Weighted clusters for the mixed-field Ising antiferromagnet on the breathing kagome lattice, J = (1, 0.5), g = 3, h = 1.2

Spins 1/2 with Pauli matrices X, Y, Z sit on the infinite breathing kagome lattice. Its 2D cell has three sites (A1 to A3), and A2(1,−1) is A2 shifted by (1,−1) cells. Each cell's six bonds form two symmetry classes:
class 1, J₁ = 1: A1–A2, A1–A3, A2–A3 (making triangles)
class 2, J₂ = 0.5: A1–A2(1,−1), A1–A3(0,−1), A2–A3(−1,0) (making triangles)
H = Σ J ZᵢZⱼ − h Σ Xᵢ − g Σ Zᵢ counts each bond once, with g = 3 and h = 1.2. Bound the ground-state energy per site, e.

Bounds are rounded outwards (lower ones down, upper ones up). Gaps and percentages come from the printed numbers.

Let z₁, z₂ be the means of ⟨ZZ⟩ over each class, x that of ⟨X⟩ over the sites and m that of ⟨Z⟩ over the sites. Then e = z₁ + 0.5 z₂ − 1.2 x − 3m. A site's X term anticommutes with its half of its bonds plus its Z term, of norm 4.5. Their squares add, so e ≥ −√(1.2² + 4.5²) ≥ −4.6573.

Any state bounds e from above. These repeat a unit along the given cell vectors, perhaps with commuting or disjoint gates on top, so that interval arithmetic can evaluate them on the infinite lattice.
optimized unit | repeated by | e ≤
three unentangled spins | (1,0) (0,1) | −2.2282
three spins with 6 commuting gates exp(−iθSᶻSᶻ), one a bond, in local axes | (1,0) (0,1) | −2.2760
one 15-site cluster | (2,−3) (1,1) | −2.2759
one 12-site cluster joined by three 4-site gates | (2,−2) (1,1) | −2.2829

For Anderson's cluster bound, spread one cell's total couplings, 3 for z₁, 1.5 for z₂, −3.6 for x and −9 for m, over the matching terms in a cluster, to make an operator W. Averaged over its symmetry copies, ⟨W⟩ = 3e in the ground state, so e ≥ λ/3 for its lowest eigenvalue λ. The weights can be tuned, and other terms added with weights that cancel over equivalent places, since neither changes that average. These are five of 35 clusters tried with tuned weights, each the best trade-off of bound and simplicity in its size range, except II, picked as a weaker contrast:
I, A1 with its four neighbours: A1, A2, A3, A3(0,−1), A2(1,−1)
II, a hexagon: A1, A2, A3(−1,0), A1(−1,0), A2(0,−1), A3(0,−1)
III, A1 with its four neighbours and two further sites: A1, A2, A3, A3(0,−1), A2(1,−1), A2(1,0), A3(−1,0)
IV, a class-1 triangle with its six neighbours: A1, A2, A3, A1(0,1), A2(1,0), A3(−1,0), A3(0,−1), A1(−1,1), A2(1,−1)
V, a hexagon with its six neighbours: A1, A2, A3(−1,0), A1(−1,0), A2(0,−1), A3(0,−1), A1(−1,1), A2(1,−1), A3(−1,−1), A3, A1(0,−1), A2(−1,0)

The table has certified lower bounds on e, with the number of free weights in brackets. The gap is from a row's best bound to the best trial state's energy, relative to that energy's magnitude, 2.2829.
cluster | sites | bonds by class | equal weights | tuned weights | added pair terms | added three-site terms | gap | seconds
I | 5 | 3+3 | −2.5798 | −2.2900 (6) | −2.2871 (14) | −2.2870 (22) | 0.18% | 0.1
II | 6 | 3+3 | −2.3397 | none free | none free | none free | 2.5% | <0.1
III | 7 | 3+5 | −2.6803 | −2.2882 (9) | −2.2860 (32) | −2.2858 (100) | 0.13% | 1
IV | 9 | 3+9 | −2.7526 | −2.2846 (3) | −2.2843 (7) | −2.2843 (11) | 0.061% | 0.5
V | 12 | 9+9 | −2.4232 | −2.2851 (6) | −2.2839 (24) | not run | 0.044% | 11
On V, tuned weights close 98% of the gap from −2.4232 and added pair terms 0.86%. The 5 sites of I beat the 6 of II by 0.0527.

Number the sites of I from 1 to 5. Each row's terms share its weight evenly.
for | terms | equal weight | mean in a ground state of that W | tuned weight
z₁ | 1–2, 1–3 | 2 | −0.668 | 2.55
z₁ | 2–3 | 1 | 0.748 | 0.45
z₂ | 1–4, 1–5 | 1 | −0.640 | 1.43
z₂ | 4–5 | 0.5 | 0.829 | 0.07
x | 1 | −0.72 | 0.683 | −2.84
x | 2, 3 | −1.44 | 0.458 | −0.76
x | 4, 5 | −1.44 | 0.405 | 0
m | 1 | −1.8 | −0.676 | −4.94
m | 2, 3 | −3.6 | 0.869 | −3
m | 4, 5 | −3.6 | 0.912 | −1.06
Equal weights let m be −0.676 on site 1 but 0.912 on the equivalent site 4. Tuning gives these two terms the weights −4.9 and −0.53, and both means become 0.590 in a mixture of the tuned W's lowest states. With these rounded weights, interval Cholesky factorization proves W ≥ −6.8710, so e ≥ −2.2904. The table's −2.2900 comes from a separate certificate, with the weights tuned to seven decimals.

That optimum still tells apart operators that the lattice makes equivalent. Added terms equalize the set below, the best of up to four tried, using one of the eight further free weights.
added terms | mean beforehand | weight
Y₁Y₂, Y₁Y₃ | 0.147 | −0.361
Y₂Y₃ | 0.181 | 0.361
The ten earlier weights are now 1.925, 1.075, 1.434, 0.066, −2.792, −0.8, −0.008, −4.484, −3.463, −1.053. With this rounding, W ≥ −6.8624, so e ≥ −2.2875, a gain of 0.0029. The table's −2.2871 comes from a separate certificate, with all 14 free weights tuned to seven decimals.

The best lower bound is the table's entry for V with added pair terms, whose certificate isn't printed. So −2.2839 ≤ e ≤ −2.2829. Diagonalizing 12 sites with periods (2,−2) (1,1) gives an uncertified −2.2838.

Retuning cluster IV, without added terms, at other values of h gives these bounds, beside its uncertified means:
h | e ≥ | z₁ | z₂ | x | m
0.45 | −1.7559 | 0.39 | 0.41 | 0.64 | 0.69
0.7 | −1.9216 | 0.34 | 0.36 | 0.69 | 0.66
0.95 | −2.0987 | 0.30 | 0.33 | 0.73 | 0.63
1.45 | −2.4777 | 0.24 | 0.27 | 0.78 | 0.57
1.7 | −2.6767 | 0.21 | 0.25 | 0.81 | 0.55
2.2 | −3.0889 | 0.17 | 0.20 | 0.84 | 0.50
Used as a trial state at another h, the original ground state has energy e + (−x)(h − 1.2), which can't be below that row's bound. Since e ≤ −2.2829, h = 1.45 gives x ≤ (−2.4777 + 2.2829)/(−0.25) ≤ 0.780 and h = 0.95 gives x ≥ (−2.0987 + 2.2829)/0.25 ≥ 0.736.